Heat-bath dynamics of sequences of 4 letters with forbidden neighbours

Each site of an infinite chain holds one of a, b, c, d. There may be no string cd, db or dd. All allowed configurations have equal weight. At rate 1 each site is redrawn given all the others. Bound the generator's gap Δ in equilibrium.

All bounds are rounded outwards (lower ones down, upper ones up). The percentage width comes from the printed bounds, as does the percentage after “at least”, which is rounded down.

Minus the generator is H = Σhᵢ, with projectors hᵢ = 1 − (conditional average over site i). In each context, with a dot for that site, the odds of a:b:c:d are
1:1:1:1 in a·a a·c b·a b·c
1:1:1:0 in a·b b·b c·a c·b c·c
1:1:0:0 in a·d b·d c·d
1:0:1:0 in d·a d·b d·c
Elsewhere its value is forced.
The moves connect all fillings of 2 or more sites, so only constants are invariant.

Path coupling gives Δ ≥ κ if a one-site difference between two copies always heals faster, by κ, than it spreads. The same update rule extends to forbidden configurations, so the copies may pass through those. The difference heals at rate 1, and spreads at the total variation by which it shifts a neighbour's law. When the site beyond is a, b, c, d, that is:
difference | left | right | worst total
a/b | 1/4, 1/4, 0, 0 | 0, 0, 0, 0 | 1/4
a/c | 0, 0, 0, 0 | 1/4, 0, 1/4, 0 | 1/4
a/d | 1/2, 1/2, 1/3, 1/2 | 1/2, 1/3, 1/2, 1/2 | 1
b/c | 1/4, 1/4, 0, 0 | 1/4, 0, 1/4, 0 | 1/2
b/d | 1/3, 1/3, 1/3, 1/2 | 1/2, 1/3, 1/2, 1/2 | 1
c/d | 1/2, 1/2, 1/3, 1/2 | 1/3, 1/3, 1/3, 1/2 | 1
So κ = 1 − 1 = 0, which fails.

H² is H plus anticommutators, and only nearby ones can be negative. They obey {hᵢ,hⱼ} ≥ −c(hᵢ + hⱼ), with c the largest canonical correlation below 1 between the two sites, given the rest. The leading cases, one for each nonzero value:
context | joint weights | c²
a··a | [[1,1,1,1], [1,1,1,1], [1,1,1,0], [1,0,1,0]] | 144x² − 28x + 1 = 0, x = (7 + √13)/72
a··b | [[1,1,1,0], [1,1,1,0], [1,1,1,0], [1,0,1,0]] | 1/12
a··d | [[1,1,0,0], [1,1,0,0], [1,1,0,0], [1,0,0,0]] | 1/8
So c ≤ 0.384: H² ≥ (1 − 2c)H gives Δ ≥ 0.232.

The transfer matrix on a, b, c, d is [[1,1,1,1], [1,1,1,1], [1,1,1,0], [1,0,1,0]]. From x(x³ − 3x² − x − 1) = 0 its top eigenvalue is 3.383, with left vector (1, 0.8393, 1, 0.5437) and right (1, 1, 0.8393, 0.5437). Unrounded, these give P(aa) = 0.0994, P(ab) = 0.0994, P(ac) = 0.0834, P(ad) = 0.0540, P(ba) = 0.0834, P(bb) = 0.0834, P(bc) = 0.0700, P(bd) = 0.0454, P(ca) = 0.0994, P(cb) = 0.0994, P(cc) = 0.0834, P(da) = 0.0540, P(dc) = 0.0454.

Upper bounds. A test function Σₓe^(ikx)uₓ gives Δ ≤ f/S, its Dirichlet form over its variance, per site. Below, [w] is 1 where the string w occurs and 0 elsewhere. For u = [a] − [d] at k = π, f sums probability × rate × |change|² over one direction of each move that contributes: (b→a)b 0.083415 × 1/3 × 1; (b→a)d 0.045352 × 1/2 × 1; (d→a) 0.099388 × 1/4 × 4; (d→b) 0.099388 × 1/4 × 1; (d→c) 0.099388 × 1/4 × 1; a(b→a)a 0.029379 × 1/4 × 1; a(b→a)c 0.024657 × 1/4 × 1; a(c→a)a 0.029379 × 1/4 × 1; a(c→a)b 0.029379 × 1/3 × 1; a(c→a)c 0.024657 × 1/4 × 1; b(b→a)a 0.024657 × 1/4 × 1; b(b→a)c 0.020695 × 1/4 × 1; b(c→a)a 0.024657 × 1/4 × 1; b(c→a)b 0.024657 × 1/3 × 1; b(c→a)c 0.020695 × 1/4 × 1; c(b→a)a 0.029379 × 1/3 × 1; c(b→a)c 0.024657 × 1/3 × 1; c(c→a) 0.083415 × 1/3 × 1; d(c→a) 0.045352 × 1/2 × 1. S is the Fourier sum of the covariances at all distances, and both come from unrounded values. The best few distinct bounds from each length of string, with k the best multiple of π/2 or π/3 for each u:
u | mean | covariance at distance 0, 1, … | k | S | f | Δ ≤
[a] | 0.336 | 0.223, −0.0137, 0.00447 | π | 0.260 | 0.212 | 0.816
[d] | 0.0994 | 0.0895, −0.00988, −0.00119 | π | 0.106 | 0.0745 | 0.703
[a] − [d] | 0.237 | 0.380, −0.0648, 0.00621 | π | 0.51903 | 0.33576 | 0.647
[b] − [c] | 0 | 0.564, −0.00257, −0.0230 | π/2 | 0.611 | 0.519 | 0.850
[ad] | 0.0540 | 0.0511, −0.00292, 0.00180 | π | 0.0607 | 0.0632 | 1.05
[bd] | 0.0454 | 0.0433, −0.00206, −0.00206 | 2π/3 | 0.0480 | 0.0567 | 1.19
Optimizing u on 2, 3, 4, 5 sites (9, 31, 105, 355 parameters, 0.7 s) gives Δ ≤ 0.573, 0.56163, 0.56150, 0.56150 at k = 2π/3.

Lower bounds. Let εₘ be the least nonzero level of m consecutive terms with the worst fixed boundary. Terms more than 1 apart commute, so their products are ≥ 0, and ‖h‖ ≤ 1. Squaring the block and adding its translates, as Knabe did, then gives Δ ≥ (mεₘ − 1)/(m − 1). Gosset and Mozgunov's weights j(m + 1 − j) on the terms give (25/21)(ε₄ − 1/5) at m = 4. A semidefinite program also finds a γ for which H² − γH splits into positive m-term pieces and positive distant products, so Δ ≥ γ.
m | largest matrix | εₘ ≥ | that boundary | Knabe | Gosset–Mozgunov | unknowns in the program | γ | seconds
2 | 13 | 0.6162 | a…a | 0.2324 | 0.2324 | 45 | 0.457 | 0.06
3 | 44 | 0.5870 | a…d | 0.3805 | 0.398 | 688 | 0.5584 | 0.4
4 | 149 | 0.5728 | d…d | 0.4304 | 0.443 | 8475 | 0.56117 | 123

So 0.56117 ≤ Δ ≤ 0.56150, a width of 0.059% of the upper bound. The level ε₄ exceeds Δ by at least 2.0%.